Branching on symmetry in a 2-RDM bound: 10 electrons in 7 orbitals of nitrous acid with its O1–N bond stretched to 3.20 Å

Nitrous acid (HNO₂, SMILES ON=O, with its heavy atoms numbered from the left), with its O1–N bond stretched from 1.33 to 3.20 Å. It lies in the xy plane. Bond lengths in Å: N–O3 1.19. We keep 10 electrons in 7 localized RHF/def2-SVP orbitals, and freeze the other 14. Filled in the mean field: 1 = sp(O3), 2 = sp(O1), 3 = πz(N–O3), 4 = π(N–O3), 5 = σ(O1–N). Empty: 6 = πz*(N–O3), 7 = σ*(O1–N–O3).

H = Σ h_pq E_pq + ½ Σ (pq|rs)(E_pq E_rs − δ_qr E_ps), where E_pq = a_p†a_q + b_p†b_q, and a and b annihilate up and down electrons. Our bounds are for this finite model, defined by these rounded integrals, with h_pq = h_qp, (pq|rs) = (qp|rs) = (rs|pq) and all others zero. Repulsion integrals under 5 were replaced by their mean field. All energies are in millihartree.
h11 = −5011, h22 = −3526, h33 = −4429, h44 = −4537, h55 = −3151, h66 = −3798, h77 = −3546, h14 = 16, h15 = 2, h24 = −3, h25 = −75, h27 = −59, h36 = 516, h45 = 98, h47 = 474, h57 = 208
(11|11) = 896, (11|22) = 129, (11|33) = 603, (11|44) = 654, (11|55) = 208, (11|66) = 497, (11|77) = 370, (22|22) = 859, (22|33) = 146, (22|44) = 169, (22|55) = 502, (22|66) = 157, (22|77) = 352, (33|33) = 617, (33|44) = 573, (33|55) = 262, (33|66) = 567, (33|77) = 404, (44|44) = 650, (44|55) = 267, (44|66) = 505, (44|77) = 417, (55|55) = 455, (55|66) = 304, (55|77) = 400, (66|66) = 623, (66|77) = 443, (77|77) = 450
(13|13) = 72, (14|14) = 91, (16|16) = 53, (17|17) = 33, (24|24) = 5, (25|25) = 71, (27|27) = 41, (34|34) = 25, (36|36) = 178, (37|37) = 11, (45|45) = 44, (46|46) = 15, (47|47) = 119, (56|56) = 9, (57|57) = 217, (67|67) = 18
(11|25) = 7, (11|27) = 6, (11|36) = −207, (11|47) = −203, (11|57) = −107, (22|14) = −6, (22|25) = −7, (22|36) = 15, (22|45) = 88, (22|47) = 82, (22|57) = 246, (33|25) = 9, (33|27) = 8, (33|36) = −80, (33|45) = −47, (33|47) = −96, (33|57) = −146, (44|25) = 8, (44|27) = 8, (44|36) = −111, (44|45) = −28, (44|47) = −145, (44|57) = −124, (55|14) = −5, (55|25) = 8, (55|27) = 8, (55|36) = 52, (55|45) = 17, (55|47) = 76, (55|57) = 77, (66|25) = 10, (66|27) = 10, (66|36) = 40, (66|45) = −75, (66|47) = −23, (66|57) = −184, (77|25) = 8, (77|27) = 8, (77|36) = 34, (77|45) = −28, (77|47) = 22, (77|57) = −55
(13|16) = −60, (14|15) = 13, (14|17) = −53, (15|17) = −9, (24|25) = 20, (24|27) = 15, (25|27) = 54, (34|37) = −6, (34|46) = −12, (34|56) = −7, (34|67) = 15, (35|37) = −6, (35|46) = −5, (35|56) = 6, (35|67) = −7, (36|45) = −41, (36|47) = 111, (36|57) = −42, (37|46) = 12, (37|56) = −6, (45|47) = −19, (45|57) = 90, (47|57) = 15, (56|67) = −12

We want a narrow window on the energy E of the lowest singlet. Does symmetry help more than further positivity conditions? The variational 2-RDM (two-electron reduced density matrix) lower bound, or bootstrap, is a semidefinite program. Its unknowns are the one- and two-body moments (expectation values), and it minimizes ⟨H⟩ under conditions that the true state meets. The moments that it finds, the minimizer, need not be those of any state. They can be taken real, and averaged over spin rotations and the changes of orbitals' signs that leave H unchanged. We start with the sum rules ⟨N⟩ = 10, ⟨E_pq N⟩ = 10⟨E_pq⟩ and ⟨S²⟩ = 0, and with ⟨O†O⟩ ≥ 0 for every O that removes two electrons (the P condition), adds two (Q) or moves one (G). Our plan from the start is to branch on a symmetry. In the first step we compare that with some cheap conditions, and then we set a target for the gap. At each later step we try further conditions, going on to larger ones, up to a limit, if none gains much. We shortlist them by their results, and from that list keep the cheapest that meets the target, or else the cheapest that gains at least three quarters as much as the best.

For orbital 1, say, α1 = a1†a1, β1 = b1†b1, α1′ = 1 − α1, n1 = E11, m1 = 2 − n1, q1 = n1 − 1, S1 is its spin, and z1 and s1 project on zero and single occupation. A configuration lists the number of electrons in each orbital. The upper bound comes from a trial state, here the lowest singlet eigenvector, at −24639.193. Its main configurations, with their weights rounded down, are 2222200 52.1%, 2222002 28.5%, 2222101 8.1%, 2221102 3.5%, 2202220 1.7%, 2202022 1.2%. Numbers are computed in floating point unless they are called proved. Proved bounds are rounded outwards. Unproved energies and gains can be off by 1 in their last digit, as we round them so that they add up. Working uses the printed numbers, an expectation value given without working uses the unrounded moments, and a 0 may be a small number rounded.

Step 1. P, Q and G give −24646.453, which leaves a gap of 7.260. We show a few of the moments, rounded, in units of 10⁻⁴. We mostly pick ones that differ a lot from the trial state's, or that a test below depends on.
moment | meaning | trial state | minimizer
n6 | electrons in πz*(N–O3) | 1000 | 2341
S5·S6 | spin correlation of σ(O1–N) and πz*(N–O3) | −26 | −432
S6·S7 | spin correlation of πz*(N–O3) and σ*(O1–N–O3) | −31 | −386
E74 | an electron from π(N–O3) to σ*(O1–N–O3) | −548 | −222
E75 | an electron from σ(O1–N) to σ*(O1–N–O3) | −701 | −121
E75n6 | an electron from σ(O1–N) to σ*(O1–N–O3), times electrons in πz*(N–O3) | −131 | 676
E65E76 | electrons from σ(O1–N) to πz*(N–O3) and from πz*(N–O3) to σ*(O1–N–O3) | 158 | 734
Against the trial state, the minimizer changes the terms of H that move no electrons by +14.67. Among the others, it saves most on moving an electron from σ(O1–N) to σ*(O1–N–O3) (−23.43), then an electron from π(N–O3) to σ*(O1–N–O3) (−12.70).

To find the numbered tests, we scan thousands of simple inequalities at the minimizer, and pick a few that it breaks, favouring short ones with a large estimated gain.

Erdahl's T2 condition is ⟨O†O + OO†⟩ ≥ 0 for any sum O of products of a creator followed by two annihilators. The three-body terms cancel.
(1) This tests the amplitude for moving an electron from σ(O1–N) to σ*(O1–N–O3) with the T2 operators u = b5†a3a6, v = b7†a3a6 and w = b6†a6a7, writing (u,v) for ⟨u†v + vu†⟩.
(u,u) = ⟨α3β5′α6 + α3′β5α6′⟩ = ⟨α3′ − α3′β5′ − α3′α6 + β5′α6⟩ = 496 − 145 − 496 + 410 = 265
(v,v) = ⟨α3α6β7′ + α3′α6′β7⟩ = ⟨α6 − α3′α6 + α3′β7 − α6β7⟩ = 1171 − 496 + 196 − 464 = 407
(w,w) = ⟨α6β6′α7 + α6′β6α7′⟩ = ⟨β6 − α6β6 + α6α7 − β6α7⟩ = 1171 − 543 + 207 − 464 = 371
(u,v) = ⟨b7†b5α3′ − b7†b5α6⟩ = −9 − 348 = −357
(u,w) = ⟨a3†b6†b5a7⟩ = 19
(v,w) = ⟨a7†b7†b6a3⟩ = 106
For O = 5u + 4v − w, (O,O) = 25(265) + 16(407) + 371 + 40(−357) − 10(19) − 8(106) = −1810, which is impossible. The trial state gives 362.

T2′ extends T2 by letting each of its two squares add its own single annihilators, on any of the same orbitals, to O. Braces limit O to some orbitals. Three sets in braces give the orbitals for each of O's three factors. Doublet or quartet limits O to that spin.
A condition's cost is its number of Lagrange multipliers: one for an equation or inequality, and r(r + 1)/2 for each spin block with r rows, which makes 3724 for P, Q and G. Its least eigenvalue is that of its matrix at the current minimizer, in the moments' units, with a row for each distinct product of operators. Its gain is the rise in the bound when we add it and solve again.
To search for good orbitals for a type of condition, we estimate the gains of many choices, solve with up to three of the most promising, and list the best. Other candidates may just take the orbitals of a numbered test. In all we solve with 12 conditions, and list 6.
condition | cost | least eigenvalue | gain
(1) with any coefficients | 6 | −44 | 0.058
T2′ on {1,5} | 81 | −0.28 | 0.002
T2 on {5,6,7}†{6}{3,7} | 99 | −44 | 0.058
T2 on {3,6}†{4,5,7}{4,5,7} | 192 | −140 | 1.052
T2′ on {4,5,7}†{6}{3,5,7} | 451 | −58 | 0.517
doublet T2 on {3,6}†{4,5,7}{3,4,5,7} | 465 | −140 | 1.073

Now consider symmetry. Every term of H changes the number of electrons in {3,6} by an even amount, so an eigenstate can be taken to have a definite parity there, which is that of the number of singly occupied orbitals.
{3,6} is even in the trial state, which requires s3 − s6 = 0. The minimizer has ⟨s3 − s6⟩ = 332 − 1255 = −923, which shows that it mixes in the other parity.

We can ask that a few orbitals have a positive reduced density matrix, with only the electron numbers and spins that the other orbitals can complete. Its higher moments are new unknowns, shared with any other condition on those orbitals.
We can add the density matrix of such a set with both parities, or branch: solve once with only its even states and once with only its odd ones, and take the lower of the two bounds.
orbitals | both parities | even | odd | gain
{3,6} | −24646.453 | −24644.580 | −24627.615 | 1.873
As planned, we branch on {3,6}, which gains more than the best of the conditions above, though we put a low cap on their cost. Adding all of T1 instead, as defined below, would gain 3.255 at a cost of 6958. The odd branch is already above the trial state, so only the even one needs more work, and its gap is 5.387. We set a target of 1. From now on, a density matrix keeps only the states that can occur in that branch.

Step 2.
moment | meaning | trial state | minimizer
s7 | σ*(O1–N–O3) singly occupied | 1082 | 895
z3 | πz(N–O3) empty | 338 | 370
n6q7 | electrons in πz*(N–O3) times excess electrons in σ*(O1–N–O3) | 24 | −633
S3·S7 | spin correlation of πz(N–O3) and σ*(O1–N–O3) | 6 | 109
E75 | an electron from σ(O1–N) to σ*(O1–N–O3) | −701 | −599

T1 is like T2, but for products of three annihilators. The negative eigenvalues of the whole T1 matrix, over spin orbitals, add up to −1414 in those units, with most weight on products of the orbitals 367 (25%), 467 (13%), 357 (13%) and 567 (9%). Those of T2 add up to −7286, led by 7†57 (7%), 7†67 (7%), 3†37 (4%) and 6†57 (4%).

(2) X = α4′ + α5′ + β7 − α7 takes integer values, so X(X − 1) ≥ 0.
⟨½X(X − 1)⟩ = ⟨α7 + α4′α5′ − α4′α7 + α4′β7 − α5′α7 + α5′β7 − α7β7⟩ = 3954 + 12 − 403 + 314 − 3550 + 3137 − 3506 = −42, which is impossible. The trial state gives 21.7. Mixing in 42/63.7 ≈ 66% of the trial state would repair it, so alone it can close at most that much of the gap.

(3) The spin of σ*(O1–N–O3) can couple to πz(N–O3) only while that holds one electron, and S3·S7 is −¾ in a singlet and ¼ in a triplet. So S3·S7 ≤ ¼ s3.
⟨¼ s3 − S3·S7⟩ = ¼(293) − 109 ≈ −36, which is impossible. The trial state gives 69. So alone it can close at most 36/105 ≈ 34% of the gap.

A density matrix has a row for each allowed state. Higher moments are chosen to make the least eigenvalue as large as possible, even where kept conditions share them.
We solve with 15 conditions, and list 9.
condition | cost | least eigenvalue | gain
(2) alone | 1 | – | 0.106
(3) alone | 1 | – | 0.049
density matrix of {3,7} | 15 | −18 | 0.049
quartet T1 on {1,2,3,4,5} | 55 | 5558 | 0.000
density matrix of {4,5,7} | 91 | −17 | 1.091
T2 on {4,5,7}†{7}{4,5} | 99 | −143 | 0.918
density matrix of {3,5,6,7} | 161 | −81 | 2.653
T2′ on {3,6}†{3,6}{5,7} | 336 | −202 | 1.626
doublet T2 on {3,6}†{4,5,7}{3,4,5,7} | 465 | −113 | 0.786
We keep the density matrix of {3,5,6,7}, and the gap falls to 2.734.

Step 3. The unit is now 10⁻⁵.
moment | meaning | trial state | minimizer
z1 | sp(O3) empty | 59 | 74
m3q7 | holes in πz(N–O3) times excess electrons in σ*(O1–N–O3) | 307 | −1223
n6q7 | electrons in πz*(N–O3) times excess electrons in σ*(O1–N–O3) | 241 | −1446
E63E74 | electrons from πz(N–O3) to πz*(N–O3) and from π(N–O3) to σ*(O1–N–O3) | −19320 | −21984
E71E15 | electrons from sp(O3) to σ*(O1–N–O3) and from σ(O1–N) to sp(O3) | −2 | 61

The negative eigenvalues of T1 add up to −4045, led by 567 (18%), 357 (15%), 466 (10%) and 366 (9%). Those of T2 add up to −25596, led by 5†56 (6%), 6†57 (5%), 5†67 (5%) and 5†35 (5%).

(4) This tests the amplitude for moving an electron from σ(O1–N) to σ*(O1–N–O3) with the T2′ operators u = b1†a1b5, v = α1′a7 and w = β1′a7.
(u,u) = ⟨α1β1′β5 + α1′β1β5′⟩ = ⟨β1′ − α1′β1′ + α1′β5′ − β1′β5′⟩ = 74 − 74 + 17 − 20 = −3, which is already impossible
(v,v) = ⟨α1′α7 + α1′α7′⟩ = ⟨α1′⟩ = 74
(w,w) = ⟨β1′α7 + β1′α7′⟩ = ⟨β1′⟩ = 74
(u,v) = ⟨−a7†b1†b5a1⟩ = −17
(u,w) = ⟨a7†b1†b5a1⟩ = 17
(v,w) = ⟨α1′β1′⟩ = 74
For O = u + v − w, (O,O) = −3 + 74 + 74 + 2(−17) − 2(17) − 2(74) = −71, which is impossible. The trial state gives 0.6.

We solve with 17 conditions, and list 9.
condition | cost | least eigenvalue | gain
(4) with any coefficients | 6 | −25 | 0.044
T2′ on {1}†{1}{5,7} | 58 | −35 | 0.045
density matrix of {4,5,7} | 91 | −4.6 | 0.089
density matrix of {3,4,6,7} | 161 | −45 | 1.579
quartet T1 on {1,2,3,4,5,6} | 210 | 91 | 0.000
T2′ on {3,6}†{3,6}{5,7} | 336 | 29 | 0.000
T2 on {4,5,7}†{3,6}{5,7} | 378 | −367 | 0.400
T1 on {3,4,5,6,7} | 875 | −674 | 0.877
T2′ on {3,6}†{4,5,7}{2,4,5,7} | 981 | −568 | 0.471
The last addition has cut the gain of the density matrix of {4,5,7} from 1.091 to 0.089. We keep the density matrix of {3,4,6,7}, and the gap falls to 1.155.

Step 4.
moment | meaning | trial state | minimizer
z1 | sp(O3) empty | 59 | 80
n6q7 | electrons in πz*(N–O3) times excess electrons in σ*(O1–N–O3) | 241 | −13
S4·S5 | spin correlation of π(N–O3) and σ(O1–N) | −3284 | −2978
E63E74 | electrons from πz(N–O3) to πz*(N–O3) and from π(N–O3) to σ*(O1–N–O3) | −19320 | −20184
E71E15 | electrons from sp(O3) to σ*(O1–N–O3) and from σ(O1–N) to sp(O3) | −2 | 74
Against the trial state, the minimizer changes the terms of H that move no electrons by +2.10. Among the others, it saves most on moving two electrons from πz(N–O3) and π(N–O3) to πz*(N–O3) and σ*(O1–N–O3) (−2.01), then a pair from π(N–O3) to σ*(O1–N–O3) (−1.02).

The negative eigenvalues of T1 add up to −2083, led by 357 (15%), 567 (13%), 466 (12%) and 355 (9%). Those of T2 add up to −12555, led by 5†56 (6%), 6†57 (5%), 5†67 (4%) and 3†46 (4%).

(5) This tests the amplitude for moving an electron from σ(O1–N) to σ*(O1–N–O3) with the T2 operators u = b1†a1b5, v = b1†a1b7 and w = b1†a4b4.
(u,u) = ⟨α1β1′β5 + α1′β1β5′⟩ = ⟨β1′ − α1′β1′ + α1′β5′ − β1′β5′⟩ = 81 − 80 + 21 − 25 = −3, which is already impossible
(v,v) = ⟨α1β1′β7 + α1′β1β7′⟩ = ⟨α1′ − α1′β1′ − α1′β7 + β1′β7⟩ = 81 − 80 − 33 + 39 = 7
(w,w) = ⟨β1′α4β4 + β1α4′β4′⟩ = ⟨β1′ − β1′α4′ − β1′β4′ + α4′β4′⟩ = 81 − 10 − 9 + 632 = 694
(u,v) = ⟨−b7†b5α1′ + b7†b5β1′⟩ = −0 + 18 = 18
(u,w) = ⟨a1†b5†b4a4⟩ = 30
(v,w) = ⟨a1†b7†b4a4⟩ = −20
For O = 19u − 14v − w, (O,O) = 361(−3) + 196(7) + 694 − 532(18) − 38(30) + 28(−20) = −10293, which is impossible. The trial state gives 406.

(6) X = β1′ + α7 − α1′ takes integer values, so X(X − 1) ≥ 0.
⟨½X(X − 1)⟩ = ⟨α1′ − α1′β1′ − α1′α7 + β1′α7⟩ = 81 − 80 − 39 + 33 = −5, which is impossible. The trial state gives 0.1.

We solve with 12 conditions, and list 8.
condition | cost | least eigenvalue | gain
(5) alone | 1 | – | 0.047
density matrix of {1,7} | 15 | −1.4 | 0.004
(6) for every choice of orbitals | 42 | – | 0.004
density matrix of {1,4,5,7} | 507 | −3.3 | 0.199
quartet T1 | 630 | 8.7 | 0.000
T2 on {4,5,7}†{3,6}{4,5,7} | 837 | −252 | 0.220
T1 on {3,4,5,6,7} | 875 | −297 | 0.227
T2′ on {3,4,6,7}†{4,5,7}{4,5,7} | 1159 | −280 | 0.153
We keep the density matrix of {1,4,5,7}, and the gap falls to 0.956.

That meets the target. Without branching, the same additions and the density matrix of {3,6} with both parities would leave 1.884. For comparison, the even branch would leave 2.068 with all of T1 at a cost of 6958, or 0.301 with all of T2′ at a cost of 74781.

For the conditions that we kept, the Lagrange multipliers write H as a constant plus terms with nonnegative expectation values (a sum-of-squares certificate, too long to print). Rounding them and the trial state, checking in exact arithmetic and rounding the result outwards proves that the odd branch is at least −24627.616, and that −24640.149 ≤ E ≤ −24639.192.
Evaluating the certificate in the trial state shows where the remaining gap is, rounded so as to add up: 0.011 in P, 0.149 in Q, 0.530 in G, 0.111 in the density matrix of {3,5,6,7}, 0.082 in the density matrix of {3,4,6,7} and 0.073 in the density matrix of {1,4,5,7}. The other condition has under 0.001.